Band bottom of a centred rectangular array of dots and antidots with plane group cm

A particle in the infinite continuum has H = −∇²/(4π²) + V. The cell is spanned by perpendicular vectors of lengths 1 and 1.25, with the extra translation (1/2, 1/2). With centres in fractional coordinates, V = 1.5 in discs of radius 0.13 centred at (0.2, 3/4) and (0.3, 1/4); V = −1.5 in discs of radius 0.1 centred at (0.2, 0) and (0.3, 1/2); and V = 0 elsewhere. Bound its least energy E₀.

Bounds are rounded outwards (lower ones down, upper ones up), and each term in a sum's upper bound is rounded up. Percentage widths come from the printed numbers.

The discs fill f = 4×π×0.13²/1.25 ≈ 0.1699 and 4×π×0.1²/1.25 ≈ 0.100531 of the cell. So ⟨V⟩ ≈ 0.10405, its variance is σ² ≈ 0.5976, and −1.5 ≤ E₀ ≤ 0.105. Wave vectors are listed in the reciprocal basis, so exp(2πi G·r) is periodic for integers G = (h, j) with h + j even, and |G|² = h² + 0.64j². The ground state is periodic, and every wave but the constant has kinetic energy t = |G|² ≥ 1.64. Temple's bound is ⟨V⟩ − σ²/(1.64 − 1.5 − ⟨V⟩) ≥ −16.6, no better than min V. Capping all those t at 1.64 lowers H to 1.64 + V minus 1.64 times the projector on the constant. So E is a lower bound if 1.64 + V − E is positive, with harmonic mean at least 1.64. At E = −0.368 that mean is 1/(0.1699/3.508 + 0.100531/0.508 + 0.729569/2.008) ≈ 1.6403.

The Fourier coefficients are V(G) = Σ V f F S, where F = 2J₁(x)/x at x = 2π|G| × radius, and S is the mean of exp(−2πi G·r) over the centres. Let w sum |V(G)|² over a set of equivalent G, so that by Parseval the w total σ². Off the constant, H ≥ t − 1.5, so by the Schur complement any E below 0.14 with Σ w/(t − 1.5 − E) ≤ ⟨V⟩ − E is a lower bound. Try E = −0.202, with F and w calculated from unrounded values:

G | count | t | x | F | S | w | w/(t − 1.298) ≤
(1, 1) | 4 | 1.64 | 1.05, 0.80 | 0.869, 0.921 | 0.309i, 0.309 | 0.0261 | 0.0764
(0, 2) | 2 | 2.56 | 1.31, 1.01 | 0.801, 0.879 | −1, 1 | 0.2267 | 0.1797
(2, 0) | 2 | 4 | 1.63, 1.26 | 0.702, 0.815 | −0.809, −0.809 | 0.00408 | 0.0016
(2, 2) | 4 | 6.56 | 2.09, 1.61 | 0.544, 0.709 | 0.809, −0.809 | 0.1579 | 0.0301
(1, 3) | 4 | 6.76 | 2.12, 1.63 | 0.533, 0.702 | −0.309i, 0.309 | 0.0113 | 0.0021
(3, 1) | 4 | 9.64 | 2.54, 1.95 | 0.385, 0.594 | −0.809i, −0.809 | 0.04619 | 0.0056
(0, 4) | 2 | 10.24 | 2.61, 2.01 | 0.357, 0.573 | 1, 1 | 4.33×10⁻⁵ | 0.0001
(2, 4) | 4 | 14.24 | 3.08, 2.37 | 0.200, 0.444 | −0.809, −0.809 | 0.000674 | 0.0001

The remaining 0.125, or 21% of σ², has t ≥ 14.76 and adds at most 0.0093. The total, 0.3050, is under ⟨V⟩ − E ≥ 0.3060, so E₀ ≥ −0.202, which beats −0.368.

Now keep all waves below t = Λ, and write [g] for a function's matrix in them. Schur's bound subtracts ([V²] − [V]²)/(Λ − 1.5 − E) from [V]. Capping the kinetic energy at Λ replaces [V] by [1/(Λ + V − E)]⁻¹ − Λ + E, since a positive g is at least [1/g]⁻¹. Either way, E is a lower bound if t plus that matrix has no eigenvalue below E.

waves | Λ | Ritz (upper) | Schur | capped | width/(⟨V⟩ − E₀) | time
1 | 1.64 | 0.11 | −0.66 | −0.37 | 361% | 4 ms
9 | 6.56 | 0.006 | −0.064 | −0.052 | 44% | 4 ms
23 | 14.2 | −0.024 | −0.037 | −0.036 | 9.0% | 5 ms
67 | 36 | −0.0279 | −0.0308 | −0.0307 | 2.1% | 16 ms
199 | 102 | −0.02864 | −0.02919 | −0.02918 | 0.41% | 0.1 s
593 | 306 | −0.02878 | −0.02890 | −0.02890 | 0.090% | 2.1 s

So −0.02890 ≤ E₀ ≤ −0.02878. From 67 waves on, the width falls about as Λ^−1.5. The Ritz state has kinetic energy 0.13, and 8.4% and 19% of its weight in the two sets of discs, which fill 17% and 10%.

Second-order perturbation theory has Σw/t ≈ 0.0159 + 0.0886 + 0.0010 + 0.0241 + 0.0017 + 0.0048 + 4×10⁻⁶ + 5×10⁻⁵, plus at most 0.0085. Its energy, in [−0.041, −0.032], is provably too low.

At other strengths:

V scaled by | ⟨V⟩ | capped, one wave | E₀ from 199 waves
−1 | −0.104 | −0.544 | [−0.2511, −0.2504]
0.25 | 0.026 | 0.002 | [0.0174, 0.0175]
1 | 0.104 | −0.368 | [−0.02918, −0.02864]
4 | 0.416 | −4.571 | [−1.574, −1.561]